Testing a local energy with a kink for a linear-plus-quadratic potential on the line

A particle on the line has H = −d²/dx² + V with V = x²/4 + |x|/2 (ħ²/2m = 1). E₀ is its lowest energy. It is claimed that ξ = exp(|x|/2 − x²/4) has Hξ/ξ ≥ C = 1/4 for x ≠ 0, and hence that E₀ ≥ C. Check the argument and its conclusion.

Bounds are rounded outwards (lower ones down, upper ones up). Gaps and percentages come from the rounded numbers as printed.

The ground state has no node, so work among even states. By symmetry all formulas are written for x > 0.

With W = −ξ′/ξ = x/2 − 1/2 and U = V + W′ − W²,
  W′ = 1/2 and W² = x²/4 − x/2 + 1/4
  U = x + 1/4
  U − 1/4 = x ≥ 0
so the premise is right. But W jumps from 1/2 to −1/2 at the origin, which adds −δ(x) to U. The argument proves only H + δ(x) ≥ 1/4.

For real W(x), integrating ‖ψ′ + Wψ‖² by parts gives H = A†A + U, with A = d/dx + W and U = V + W′ − W² (W(0) = 0 leaves no boundary term). As A†A ≥ 0, E₀ ≥ inf U, and a number lies under U if the difference can be written with no negative term. With W = ax, U = (1/4 − a²)x² + x/2 + a, and inf U is largest near a = 0.500. For W = x/2,
  W′ = 1/2 and W² = x²/4
  U = x/2 + 1/2
  U − 1/2 = x/2 ≥ 0
so E₀ ≥ 1/2 = 0.5. That exceeds C, so the conclusion happens to be true.

Upper bound. The mean energy of any trial state is at least E₀. The state ψ = e^(−a²x²/2) has ⟨xⁿ⁺²⟩/⟨xⁿ⟩ = (n + 1)/(2a²) and ⟨x⟩ = 1/(√π·a), and kinetic energy a²/2. So ⟨H⟩ = a²/2 + 1/(8a²) + 1/(2√π·a), which has a minimum near a = 0.835, and a = 4/5 gives E₀ ≤ 8/25 + 25/128 + 5/(8√π) < 0.868.

So 0.500 ≤ E₀ ≤ 0.868, a gap of 43% of the zero-point energy. Numerically (uncertified) E₀ ≈ 0.8645. On the same scale the lower bound misses it by 42%, and the upper by 0.40%. C = 0.25 lies below the numerical E₀ by 71% of that scale.